Bound states of a waveguide junction with four leads

· ← A · B ·
· · C · D E
· F G H I ·
← J K · L ·
· · ↓ · M →

The lettered columns are 4, 5, 4, 3 and 3 wide, and the rows, from the top, 3, 4, 4, 3 and 3 high. Each arrow continues its row or column to infinity. With hard walls, bound the eigenvalues λₙ of −∇² below the continuum.

Bounds are rounded outwards (lower ones down, upper ones up). Gaps and binding energies come from the printed numbers.

The leads are 3 and 5 wide, so the continuum's edge is π²/25 = 0.3947842. Hersch's method gives each shared border its own number p, and adds p∫ψ² over that border to the energy on one side and −p∫ψ² on the other, which changes nothing in total. Each piece then separates into intervals with these Robin coefficients at their ends (∞ at walls), and λ₁ is at least the lowest piece's level. The table gives each interval's two coefficients and its ground state, with rounded constants and coordinates measured within the piece, and adds up the exact levels, each rounded down.

piece | x ends: ground state | y ends: ground state | level ≥
A | (0.94, ∞): sin(0.526(5−x)) | (−0.39, ∞): sinh(0.242(3−y)) | 0.276 − 0.059 = 0.217
B | (∞, ∞): sin(πx/3) | (−0.94, ∞): sinh(0.933(3−y)) | 1.096 − 0.871 = 0.225
C | (∞, ∞): sin(πx/5) | (−0.42, 0.39): cosh(0.421(4−y) + 1.6) | 0.394 − 0.178 = 0.216
D | (∞, 0.66): sin(0.762x) | (−0.61, 0.94): sinh(0.608(4−y) + 0.77) | 0.580 − 0.370 = 0.210
E | (−0.66, ∞): sinh(0.631(3−x)) | (∞, ∞): sin(πy/4) | −0.398 + 0.616 = 0.218
F | (∞, −0.2): sin(0.190x) | (0.05, ∞): sin(0.422(4−y)) | 0.036 + 0.178 = 0.214
G | (0.2, 0.63): sin(0.328(5−x) + 0.48) | (0.12, 0.42): cos(0.320y − 0.36) | 0.107 + 0.102 = 0.209
H | (−0.63, 0.36): cosh(0.632(4−x) + 0.65) | (∞, ∞): sin(πy/4) | −0.400 + 0.616 = 0.216
I | (−0.36, ∞): sinh(0.165(3−x)) | (0.94, 0.61): sin(0.494y + 0.48) | −0.028 + 0.244 = 0.216
J | (0.94, −0.24): sinh(0.163x + 0.18) | (∞, −0.05): sin(0.490y) | −0.027 + 0.239 = 0.212
K | (0.24, ∞): sin(0.418(5−x)) | (0.43, −0.12): sin(0.198y + 0.43) | 0.175 + 0.039 = 0.214
L | (∞, ∞): sin(πx/3) | (0.69, −0.94): cosh(0.941y + 0.94) | 1.096 − 0.886 = 0.210
M | (∞, 0.94): sin(0.810x) | (∞, −0.69): sinh(0.665y) | 0.656 − 0.443 = 0.213

The leads at A, J and M, with p = −0.94, have π²/9 − 0.94² ≥ 0.213 and the lead at K, with p = −0.43, has π²/25 − 0.43² ≥ 0.209. So λ₁ ≥ 0.209.

Cutting off a lead 1.5 widths down with a Robin wall of coefficient κ leaves a tail that costs at least its threshold minus κ². So λₙ is at least the smaller of that and the cut region's n-th level, which finite elements bound by Lehmann–Goerisch. The same functions, with tails that decay at the rate κ, give upper bounds. Binding is the edge minus the upper bound.

n | widest lead's κ | lower | upper | binding/edge | gap/binding
1 | 0.3998 | 0.234867 | 0.234870 | 40.5% | 0.0019%

Neumann cuts at the arrows' tails (Robin ones in narrower leads) leave level 2 at or above 0.4346, so exactly one level lies below the edge. The maps give the trial probabilities in percent (uncertified).

n = 1, with 3% in the leads:
 · <1  · <1  ·
 ·  5  · <1 <1
13 46  2 <1  ·
 8 23  · <1  ·
 ·  ·  · <1  ·